The scattering length of the finite-range potential (1 − 2r)² in the s wave, bounded by its Born series

In the continuum in three dimensions, H = −∇² + g v(r) (ħ = 1, mass ½), with v(r) = (1 − 2r)² for r < 1 and v = 0 beyond. At zero energy and ℓ = 0 the radial function R approaches 1 − a/r. How tightly do N Born terms confine a at g = 20 and g = −6.4, and what changes with ℓ = 1?

Bounds are rounded outwards (lower ones down, upper ones up), as is the limit on the eigenvalues x, but coefficients in formulas go to the nearest. Percentages, except shares of μ, come from the printed numbers.

Expand R = Σ(−g)ⁿfₙ from the free solution f₀ = 1. Later orders are bounded and solve −fₙ₊₁″ − 2fₙ₊₁′/r = v fₙ with fₙ₊₁′(1) = −fₙ₊₁(1). Then a = m₀g − m₁g² + m₂g³ − …, with mₙ = fₙ₊₁(1).

v f₀ = 1 − 4r + 4r²
f₁ = 1/6 − r²/6 + r³/3 − r⁴/5
m₀ = 2/15 ≈ 0.1333333
v f₁ = 1/6 − 2r/3 + r²/2 + r³ − 11r⁴/5 + 32r⁵/15 − 4r⁶/5
f₂ = 61/2520 − r²/36 + r³/18 − r⁴/40 − r⁵/30 + 11r⁶/210 − 4r⁷/105 + r⁸/90
m₁ = 2/105 ≈ 0.01904762
v f₂ = 61/2520 − 61r/630 + 29r²/420 + r³/6 − 43r⁴/120 + 13r⁵/45 + 3r⁶/35 − 8r⁷/21 + 47r⁸/126 − 62r⁹/315 + 2r¹⁰/45
f₃ = 577/166320 − 61r²/15120 + 61r³/7560 − 29r⁴/8400 − r⁵/180 + 43r⁶/5040 − 13r⁷/2520 − r⁸/840 + 4r⁹/945 − 47r¹⁰/13860 + 31r¹¹/20790 − r¹²/3510
m₂ = 614/225225 ≈ 0.002726163
m₃ = 94126/241215975, m₄ ≈ 0.00005585447, m₅ ≈ 7.994889×10⁻⁶

These are moments of a positive measure μ on the eigenvalues x of the Birman–Schwinger kernel K = √v (−∇²)⁻¹ √v, and a = ∫ g dμ/(1 + gx). Here Tr K = 1/6 ≈ 0.16667 and Tr K² = 13/630 ≈ 0.020635, which exceeds each x², so 0 < x < 1/6.9. For g > −6.9, Jensen's inequality for dμ shows that (2g/15)/(1 + g/7) is below a for repulsion and above it for attraction. For x dμ it gives a ≤ 2g/15 − (2g²/105)/(1 + 307g/2145). For (1 − 6.9x)dμ, whose mean is (m₁ − 6.9m₂)/(m₀ − 6.9m₁) = 89/715, it gives a ≥ (286g/21189)/(1 + 89g/715) + (4232g/35315)/(1 + 10g/69). With m₀m₂ − m₁² = 16/23648625, m₀m₃ − m₁m₂ = 368/3618239625 and m₁m₃ − m₂² ≈ 6.9622×10⁻¹⁰, the two-point Gauss rule sharpens the first formula to (2g/15 + 16g²/16065)/(1 + 23g/153 + 788g²/765765). Decimals are shown rounded, while these formulas, the Born sums and the bounds use unrounded ones. The tables use such rules for N moments, fixing nodes at the ends of the range as needed (Radau, Lobatto), and gaps are relative to a as found by direct integration.

At g = 20 the series diverges, its radius being below m₀/m₁ ≈ 7.000:
N | Born sum | lower | upper | gap
1 | 2.667 | 0.6840 | 2.67 | 286%
2 | −4.952 | 0.6913 | 0.713 | 3.1%
3 | 16.86 | 0.6921 | 0.69409 | 0.29%
4 | −45.58 | 0.693740 | 0.69399 | 0.036%
5 | 133.2 | 0.6937431 | 0.69375159 | 0.0012%
Direct integration (uncertified) gives 0.69375059, so the upper bound has 96% of the slack at N = 4. The hard sphere's a ≤ 1 beats the upper bound up to N = 1.

At g = −6.4 the sector has no bound state, since 6.4 < 6.9:
N | Born sum | lower | upper | gap
1 | −0.8533 | −11.8 | −0.8 | 108%
2 | −1.634 | −11.7 | −9.95 | 17%
3 | −2.348 | −11.01 | −10.1402 | 8.6%
4 | −3.003 | −10.26 | −10.14940 | 1.1%
5 | −3.603 | −10.1511 | −10.1495250 | 0.016%
6 | −4.152 | −10.149580 | −10.14952915 | 0.00050%
Direct integration (uncertified) gives −10.14952918, so the four-term sum misses by 70% and the Gauss rule by 0.0013%.

With ℓ = 1, R approaches r − a/r², R/r = Σ(−g)ⁿfₙ, f₀ = 1 and −fₙ₊₁″ − 4fₙ₊₁′/r = v fₙ with fₙ₊₁′(1) = −3fₙ₊₁(1):
v f₀ = 1 − 4r + 4r²
f₁ = 1/18 − r²/10 + 2r³/9 − r⁴/7
m₀ = 11/315 ≈ 0.03492063
v f₁ = 1/18 − 2r/9 + 11r²/90 + 28r³/45 − 451r⁴/315 + 92r⁵/63 − 4r⁶/7
f₂ = 641/264600 − r²/180 + r³/81 − 11r⁴/2520 − 7r⁵/450 + 451r⁶/17010 − 46r⁷/2205 + r⁸/154
m₁ = 269/187110 ≈ 0.001437657
m₂ ≈ 0.00005972803, m₃ ≈ 2.483287×10⁻⁶
Now Tr K = 1/18 ≈ 0.055556, so 0 < x < 1/18. For g > −18, 0.0324898g/(1 + 0.0400929g) + 0.00243087g/(1 + g/18) ≤ a ≤ 11g/315 − (269g²/187110)/(1 + 0.0415454g). At g = 20 that is 0.38365 ≤ a ≤ 0.384327, around the integrated 0.38424393, a gap of 0.18% instead of 0.29%. The Gauss rule (11g/315 + 0.000133380g²)/(1 + 0.0449888g + 0.000141762g²) gives a ≥ 0.38424340. Numerically, the largest x is 1/24.05 instead of 1/6.986, and its share of μ 99% instead of 99.8%.